Bounds on the spread of a 10a₁ hole in GeF₂

GeF₂ lies in the yz plane, with z pointing from Ge along the bisector of its two equal bonds. It has Ge–F = 1.76 Å and ∠FGeF = 97°. Ĥ is the Coulomb Hamiltonian of 14 electrons (36 more are frozen) in 10 orbitals: 10a₁² 6b₂² 11a₁² 4b₁² 2a₂² 7b₂² 12a₁² of Hartree–Fock (RHF) in cc-pVDZ, and the 3 virtual combinations closest to the STO-3G space. Its rounded integrals define a finite-basis problem, not the continuum one. Energies are in eV, with totals counted from E(RHF) = −2274.289 Eh. The Fock levels are 10a₁ −20.39 (66% on F), 6b₂ −17.73 (87% on F), 11a₁ −17.43 (93% on F), 4b₁ −17.16 (91% on F), 2a₂ −16.52 (100% on F), 7b₂ −16.23 (100% on F), 12a₁ −11.78 (75% on Ge), 5b₁ 2.43 (91% on Ge), 8b₂ 7.76 (82% on Ge) and 13a₁ 9.32 (75% on Ge). Percentages are uncertified weights of orbitals on sets of like atoms and, below, of vectors in excitations i → a of the RHF determinant (only the largest are listed).

ψ is the lowest of 1294 ¹A₁ states (in C₂v). An electron is suddenly removed from 10a₁. Bound the probability F(t) that the ion is left less than t above ψ, from k Lanczos steps on the normalized hole state. Their diagonal and off-diagonal elements a_k and b_k are fixed by its first 2k energy moments (ψ comes from an untimed, verified diagonalization). Bounds are rounded outwards. Widths are taken from the printed bounds; other table entries, intermediate steps and diagnostics use unrounded values.

The 10a₁ spin orbital has occupation 0.9939, and its hole spreads over 3498 ²A₁ states with mean a₁ = 20.740, against Koopmans' 20.39. The variance, b₁² = 5.892², is 17% 6b₂ 12a₁ → 8b₂, 13% 6b₂ 7b₂ → 13a₁ and 12% 6b₂ 2a₂ → 5b₁. By Cantelli, F(13) ≤ 5.892²/(5.892² + 7.740²) < 0.368 and F(37) ≥ 16.260²/(5.892² + 16.260²) ≈ 0.883.

With a₂ = 38.911 and b₂ = 12.871, the orthonormal polynomials at t = 25 are p₁ = 4.260/5.892 = 0.7230 and p₂ = (−13.911×0.7230 − 5.892)/12.871 = −1.2392. So a line at 25 can hold at most 1/(1 + 0.7230² + 1.2392²) < 0.328. It does so when the Lanczos matrix is extended to 3×3 with the diagonal element 25 − 12.871×0.7230/(−1.2392) ≈ 32.5, which gives the rounded weights 0.6472 at 17.4, 0.3270 at 25 and 0.0258 at 49.7. By the Chebyshev–Markov–Stieltjes inequalities, its weight below t, without and with that line, encloses the true one: F(25) is in [0.646, 0.975]. No gap is needed.

The chain goes on with (a, b) = (58.3, 23.9), (64.0, 29.5), …, and 32 steps take 360 ms. The table bounds F(t), and its last row the most that any cell of a fine partition of the energy axis can hold:
t | k = 1 | k = 2 | k = 4 | k = 8 | k = 16 | k = 32
13 | [0, 0.368] | [0, 0.134] | [0, 0.028] | [0, 0.010] | [0.001, 0.005] | [0.002, 0.004]
17 | [0, 0.714] | [0, 0.559] | [0, 0.362] | [0, 0.292] | [0.002, 0.049] | [0.002, 0.008]
19 | [0, 0.921] | [0, 0.921] | [0.034, 0.889] | [0.112, 0.861] | [0.529, 0.809] | [0.697, 0.779]
21 | [0.001, 1] | [0.174, 0.962] | [0.496, 0.912] | [0.569, 0.893] | [0.750, 0.829] | [0.763, 0.816]
23 | [0.127, 1] | [0.472, 0.970] | [0.683, 0.927] | [0.714, 0.912] | [0.775, 0.869] | [0.795, 0.841]
25 | [0.342, 1] | [0.646, 0.975] | [0.756, 0.942] | [0.776, 0.930] | [0.797, 0.911] | [0.816, 0.890]
29 | [0.662, 1] | [0.796, 0.985] | [0.820, 0.973] | [0.840, 0.961] | [0.870, 0.947] | [0.890, 0.936]
37 | [0.883, 1] | [0.892, 1] | [0.910, 0.997] | [0.925, 0.991] | [0.940, 0.982] | [0.950, 0.976]
any one line | ≤ 1 | ≤ 0.95 | ≤ 0.88 | ≤ 0.83 | ≤ 0.80 | ≤ 0.76

Diagonalization (uncertified) finds the main lines 0.74 at 18.23 (71% 10a₁ hole), 0.055 at 20.04 (69% 4b₁ 12a₁ → 5b₁), 0.044 at 23.53 (50% 12a₁² → 13a₁) and 0.015 at 26.47 (25% 6b₂ 12a₁ → 8b₂). The widest interval left, at t = 19, is 0.77 eV from the line at 18.23. By k = 32, at least 24% of the 10a₁ hole is provably outside its strongest line.

For each hole, the same bounds on F at a window's two ends bound the weight in it:
hole | occupation | a₁ | b₁ | k | heaviest Ritz line | window | weight in it
10a₁ | 0.994 | 20.74 | 5.89 | 32 | 0.746 at 18.23 | 16 to 20 | [0.738, 0.798]
6b₂ | 0.994 | 18.22 | 7.01 | 32 | 0.848 at 15.76 | 14 to 18 | [0.853, 0.859]
11a₁ | 0.999 | 17.83 | 7.25 | 32 | 0.849 at 15.10 | 13 to 17 | [0.848, 0.850]
4b₁ | 0.995 | 17.57 | 7.11 | 32 | 0.859 at 15.00 | 13 to 17 | [0.858, 0.860]
2a₂ | 0.996 | 16.93 | 7.38 | 32 | 0.874 at 14.34 | 12 to 16 | [0.873, 0.875]
7b₂ | 0.997 | 16.74 | 7.56 | 32 | 0.863 at 14.06 | 12 to 16 | [0.872, 0.875]
12a₁ | 0.978 | 12.15 | 4.52 | 32 | 0.957 at 11.31 | 9 to 13 | [0.956, 0.958]